Spectral gap of a quantum graph with 14 vertices and 22 wires

The wires are BD, CF, FH, GJ, IJ of length 1; AE, AM, CD, EH, EL, LN of length 2; BC, DJ, DK, GI of length 3; AB, BE, CH, FG, HK, IK, JL of length 4. The Hamiltonian is −d²/dx², with ψ continuous and outgoing slopes that add up to zero at each vertex, so λ₁ = 0. Bound the gap λ₂. Which wire's length matters most?

Bounds are rounded outwards (lower ones down, upper ones up). Percentages and ratios come from the printed bounds.

Cutting AM or LN disconnects the graph, so rearrangement compares it only with an interval of the same length 57 (Nicaise): λ₂ ≥ π²/3249 ≥ 0.00303.

From above, take ψ linear on each wire, with A = 9, B = 3, C = 0, D = 0, E = 5, F = −1, G = −6, H = 0, I = −7, J = −5, K = −4, L = 3, M = 11, N = 3.

wire | ℓ | ∫ψ′² | ∫ψ | ∫ψ²
AB | 4 | 9 | 24 | 156
AE | 2 | 8 | 14 | 302/3
AM | 2 | 2 | 20 | 602/3
BC | 3 | 3 | 9/2 | 9
BD | 1 | 9 | 3/2 | 3
BE | 4 | 1 | 16 | 196/3
CD | 2 | 0 | 0 | 0
CF | 1 | 1 | −1/2 | 1/3
CH | 4 | 0 | 0 | 0
DJ | 3 | 25/3 | −15/2 | 25
DK | 3 | 16/3 | −6 | 16
EH | 2 | 25/2 | 5 | 50/3
EL | 2 | 2 | 8 | 98/3
FG | 4 | 25/4 | −14 | 172/3
FH | 1 | 1 | −1/2 | 1/3
GI | 3 | 1/3 | −39/2 | 127
GJ | 1 | 1 | −11/2 | 91/3
HK | 4 | 4 | −8 | 64/3
IJ | 1 | 4 | −6 | 109/3
IK | 4 | 9/4 | −22 | 124
JL | 4 | 16 | −4 | 76/3
LN | 2 | 0 | 6 | 18
all | 57 | 96 | 11/2 | 3196/3

With its mean removed, λ₂ ≤ 96/(3196/3 − (11/2)²/57) = 2432/26975 ≤ 0.09016.

On all such functions, ∫ψ′² − 0.087∫ψ² has the diagonal (1.018, 1.485, 1.793, 1.906, 1.46, 2.076, 1.351, 1.681, 1.351, 2.322, 0.5143, 1.018, 0.442, 0.442) and the off-diagonals −1.0145 for ℓ = 1, −0.529 for ℓ = 2, −0.3768 for ℓ = 3 and −0.308 for ℓ = 4. Of its pivots 1.02, 1.39, 1.69, 0.785, 0.813, 1.04, 1.26, −1.32, 1.25, 0.690, 0.870, 0.878, 0.025, 0.086, one is negative, so these functions' gap exceeds 0.087. The rest of a general ψ vanishes at the vertices, adds its energy without a cross term, and costs at least π²/16. By Cauchy–Schwarz, 1/λ₂ ≤ 1/0.087 + 16/π², so λ₂ ≥ 0.07624. Dividing the wires into equal elements, the same two arguments give:

length | nodes | lower | upper | width/upper | time
1 | 49 | 0.08314 | 0.08385 | 0.85% | 3 ms
1/2 | 106 | 0.08323 | 0.08342 | 0.23% | 6 ms
1/4 | 220 | 0.083262 | 0.083307 | 0.054% | 30 ms
1/8 | 448 | 0.083267 | 0.083280 | 0.016% | 0.2 s

On a wire of length ℓ, a solution of energy k² is fixed by its end values, which allows an exact count. The number of levels below k² is Σ⌊kℓ/π⌋ plus the number of negative Gaussian pivots of the vertex matrix with diagonal Σ cot kℓ and off-diagonals −1/sin kℓ.

Here every kℓ is below π, so only the pivots count.

k | pivots, A to N | count
0.28856 | 3.51, 4.76, 5.84, 2.67, 2.69, 3.47, 4.32, −5.65, 4.31, 2.16, 2.88, 3.01, 0.029, 0.0016 | 1
0.28857 | 3.51, 4.76, 5.84, 2.67, 2.69, 3.47, 4.32, −5.65, 4.31, 2.16, 2.88, 3.01, 0.029, −0.0014 | 2

The count alone gives 0.0832668 ≤ λ₂ ≤ 0.0832727, and its lower bound is 27 times the first one. The elements' best lower bound is sharper, so in all 0.083267 ≤ λ₂ ≤ 0.0832727.

Shortening a wire cannot lower λ₂. Here each in turn loses a length of 1/2.

wire | trial ψ at its vertices | new λ₂ ≥ | new λ₂ ≤ | change of midpoint
JL | −5, 3 | 0.085146 | 0.085147 | +2.3%
AB | 9, 3 | 0.086142 | 0.086143 | +3.4%
DJ | 0, −5 | 0.084817 | 0.084818 | +1.9%
EH | 5, 0 | 0.085675 | 0.085676 | +2.9%
FG | −1, −6 | 0.084663 | 0.084664 | +1.7%
AE | 9, 5 | 0.086901 | 0.086902 | +4.4%
DK | 0, −4 | 0.084238 | 0.084239 | +1.2%
HK | 0, −4 | 0.084081 | 0.084082 | +0.97%
BC | 3, 0 | 0.083717 | 0.083718 | +0.54%
BD | 3, 0 | 0.088143 | 0.088145 | +5.9%
IK | −7, −4 | 0.084891 | 0.084892 | +1.9%
AM | 9, 11 | 0.087007 | 0.087008 | +4.5%
BE | 3, 5 | 0.084109 | 0.084110 | +1.0%
EL | 5, 3 | 0.084446 | 0.084448 | +1.4%
IJ | −7, −5 | 0.085414 | 0.085416 | +2.6%
CF | 0, −1 | 0.083583 | 0.083584 | +0.38%
FH | −1, 0 | 0.083760 | 0.083761 | +0.59%
GI | −6, −7 | 0.084944 | 0.084945 | +2.0%
GJ | −6, −5 | 0.084619 | 0.084620 | +1.6%
CD | 0, 0 | 0.083306 | 0.083307 | +0.04%
CH | 0, 0 | 0.083275 | 0.083276 | +0.007%
LN | 3, 3 | 0.083482 | 0.083483 | +0.26%

Among these, the largest rise is 5.9%, for BD.